The one-dimensional soft-Coulomb model of [He–H–H]²⁺

Two electrons on a continuous line repel by w(r) = 1/√(r² + 1), in atomic units. Fixed nuclei of charges 2, 1 and 1 at x = −2.75, 0.25 and 2.75 attract each with v(x) = −2/√((x + 2.75)² + 1) − 1/√((x − 0.25)² + 1) − 1/√((x − 2.75)² + 1). E is the lowest singlet, and E′ the lowest triplet. Nuclear repulsion is not included.

Bounds, including those on v and orbital energies, are rounded outwards (lower ones down, upper ones up). Gaps come from the printed numbers.

Cutting the line at ±9 with Neumann conditions can only lower E, and v ≥ −0.509 outside. With one or two electrons out there, their repulsion dropped and the rest bounded as below, the energy is at least −2.039 − 0.509 = −2.548 or −2 × 0.509 = −1.018. So a lower bound for |x| < 9 holds on the whole line, up to −2.548.

At the nuclei, v(−2.75) = −2 − 1/√10 − 1/√31.25 = −2.495, v(0.25) = −2/√10 − 1 − 1/√7.25 = −2.004 and v(2.75) = −2/√31.25 − 1/√7.25 − 1 = −1.729. Inside the cuts, orbitals 1 to 4 have energies of at least −2.039, −1.701, −1.377, −1.084. Dropping w gives E ≥ −2 × 2.039 = −4.078.

A preliminary trial state gives E ≤ −3.49. Bazley's inequality w ≥ P[P(w + c)⁻¹P]⁻¹P − c holds for any projection P and shift c > 0. If P keeps the orbital products with energy under the cutoff −3.49 + c, all others stay at or above −3.49, and a finite matrix gives the bound. For the orbitals (1,1) alone, ⟨w⟩ ≈ 0.702 would become 1/1.501 − 0.05 ≈ 0.616 at c = 0.05. The cutoff −3.44 keeps (1,1) and (1,2), where 1/(w + 0.05) ≈ [[1.501, −0.342], [−0.342, 2.294]]. From unrounded entries and orbital energies, H becomes [[−3.438, 0.103], [0.103, −3.338]], which gives −3.503. The best trial state's main configurations in the first eight orbitals have these uncertified weights.
orbitals | energy | in that matrix's lowest state | in the best trial state
(1,1) | −2 × 2.039 = −4.078 | 0.7185 | 0.6165
(1,2) | −2.039 − 1.701 = −3.740 | 0.2815 | 0.2954
(1,3) | −2.039 − 1.377 = −3.416 | left out | 0.0404
(2,2) | −2 × 1.701 = −3.402 | left out | 0.0392
(1,4) | −2.039 − 1.084 = −3.123 | left out | 0.0036
(2,3) | −1.701 − 1.377 = −3.078 | left out | 0.0035
(3,3) | −2 × 1.377 = −2.754 | left out | 0.0005
all others | – | under 0.0005 | 0.0009

Rayleigh–Ritz with walls at ±9 gives upper bounds, and gaps are relative to w's effect, 0.587.
c | cutoff | Neumann states | lower | upper | gap | time
0.05 | −3.44 | 2 | −3.503 | −3.433 | 12% | 20 ms
0.7 | −2.79 | 7 | −3.4915 | −3.4885 | 0.51% | 20 ms
1.5 | −1.99 | 22 | −3.49080 | −3.49020 | 0.10% | 20 ms
3 | −0.49 | 60 | −3.49064 | −3.49052 | 0.020% | 30 ms
10 | 6.51 | 255 | −3.4906064 | −3.4906035 | 0.00049% | 80 ms
So −3.4906064 ≤ E ≤ −3.4906035. Removing one electron leaves [He–H–H]³⁺ in [−2.03882, −2.03881], costing 1.4517835 to 1.4517964.

The same method encloses the other state.
state | bound without w (inside the cuts) | main orbitals and weight | lower | upper | minus E
lowest triplet | −3.740 | (1,2), 93% | −3.4262518 | −3.4262499 | [0.0643517, 0.0643565]

Moving the three nuclei gives:
spacings | nuclear repulsion | that plus E | E′ − E
2, 1.5 | w(1.5) + 2w(2) + 2w(3.5) = 1.9986 | [−2.09834, −2.09833] | [0.20789, 0.20791]
2.5, 2 | w(2) + 2w(2.5) + 2w(4.5) = 1.6239 | [−2.12734, −2.12732] | [0.11261, 0.11263]
3, 2.5 | w(2.5) + 2w(3) + 2w(5.5) = 1.36161708 | [−2.1289894, −2.1289864] | [0.0643517, 0.0643565]
3.5, 3 | w(3) + 2w(3.5) + 2w(6.5) = 1.1698 | [−2.12187, −2.12186] | [0.03977, 0.03979]
4.5, 4 | w(4) + 2w(4.5) + 2w(8.5) = 0.9101 | [−2.10442, −2.10441] | [0.01891, 0.01893]
So along this path the total has a local minimum between (2.5, 2) and (3.5, 3).